Stability against breakup of charges (−1, −2, −3, +6) of masses (2, 2, 2, 1)

Four point charges move in continuous three-dimensional space, with H = Σ pᵢ²/2mᵢ + Σᵢ<ⱼ qᵢqⱼ/rᵢⱼ and ħ = 1. Particles 1 to 4 have charges −1, −2, −3, +6 and masses 2, 2, 2, 1. E is the bottom of the spectrum, at zero total momentum. Labels such as 14 name groups of particles. Is there a bound state, and by how much?

All bounds are rounded outwards (lower ones down, upper ones up). Percentages come from the printed numbers and, except the first trial function's, are rounded down.

By the HVZ theorem the continuum starts at the lowest breakup into two fragments. A trial energy proves binding only against lower bounds on those. A fragment with no attraction counts as 0, and a pair with attraction −g/r and ν = 1/mᵢ + 1/mⱼ has −g²/(2ν). Triples are bounded below by a verified local energy (Barta) or by their pairs. Upper bounds come from Gaussians or from their own breakups. Rounded outwards:
14: g = 6, ν = 1.5, energy −12
24: g = 12, ν = 1.5, energy −48
34: g = 18, ν = 1.5, energy −108
124: [−56.735, −56.607], at least 17% below its pair 24
134: [−113.407, −113.185], at least 4.8% below its pair 34
234: [−130.096, −129.849], at least 20% below its pair 34

The breakups are:
fragments | their charges | energy
234 + 1 | +1, −1 | [−130.096, −129.849]
134 + 2 | +2, −2 | [−113.407, −113.185]
12 + 34 | −3, +3 | −108
124 + 3 | +3, −3 | [−56.735, −56.607]
13 + 24 | −4, +4 | −48
14 + 23 | +5, −5 | −12
123 + 4 | −6, +6 | 0
The lowest is 234 + 1. If the lowest breakup has oppositely charged fragments, their 1/r tail binds them. Here every breakup is of that type. So the system is bound whatever a trial function gives.

A first trial function is exp(−Σ aᵢⱼrᵢⱼ²), with a₁₄ = 0.15, a₂₄ = 6.6, a₃₄ = 39 and the rest zero. Its kinetic energy is (3/2)Σaν ≈ (3/2)(0.15 × 1.5 + 6.6 × 1.5 + 39 × 1.5) ≈ 102.9. Each ⟨1/r⟩ is √(8/(πΩ)), where Ω is the pair's resistance in a network of conductances aᵢⱼ: Ω₁₂ = 6.818, Ω₁₃ = 6.692, Ω₁₄ = 6.667, Ω₂₃ = 0.1772, Ω₂₄ = 0.1515, Ω₃₄ = 0.02564. The potential energy is 2 × 0.6111 + 3 × 0.6169 − 6 × 0.6180 + 6 × 3.791 − 12 × 4.100 − 18 × 9.966 ≈ −206.5. The total, about −103.6, is 20% short of −130.096.

Sums of such Gaussians, with every aᵢⱼ locally optimized as a random search adds terms, under a growing cap on their widths, give in ball arithmetic the upper bounds U. Margins are relative, and rounded down.
Gaussians | U | margin below −130.096 | below −129.849 (no proof) | seconds
1 | −108.6 | −16.6% | −16.4% | 0.02
3 | −125.7 | −3.38% | −3.20% | 0.07
8 | −129.8 | −0.228% | −0.0378% | 0.2
20 | −130.506 | 0.315% | 0.505% | 0.9
60 | −130.686 | 0.453% | 0.644% | 2.5
200 | −130.706 | 0.468% | 0.659% | 12

U first passes −130.096 with 20 Gaussians. The system is bound, by at least 0.610. A separate splitting of H into triples gives E ≥ −131.93, so the binding energy is at most 2.09.

In the last trial state (⟨1/r⟩ is rounded so as to raise the energy, and ⟨r⟩ is uncertified):
pairs | qᵢqⱼ | ⟨1/r⟩ | ⟨r⟩ | ⟨r⟩ of the pair alone
12 | +2 | 1.6081 | 0.912 | –
13 | +3 | 1.7055 | 0.897 | –
14 | −6 | 1.7424 | 0.897 | 0.375
23 | +6 | 5.5983 | 0.239 | –
24 | −12 | 6.7561 | 0.224 | 0.188
34 | −18 | 11.766 | 0.128 | 0.125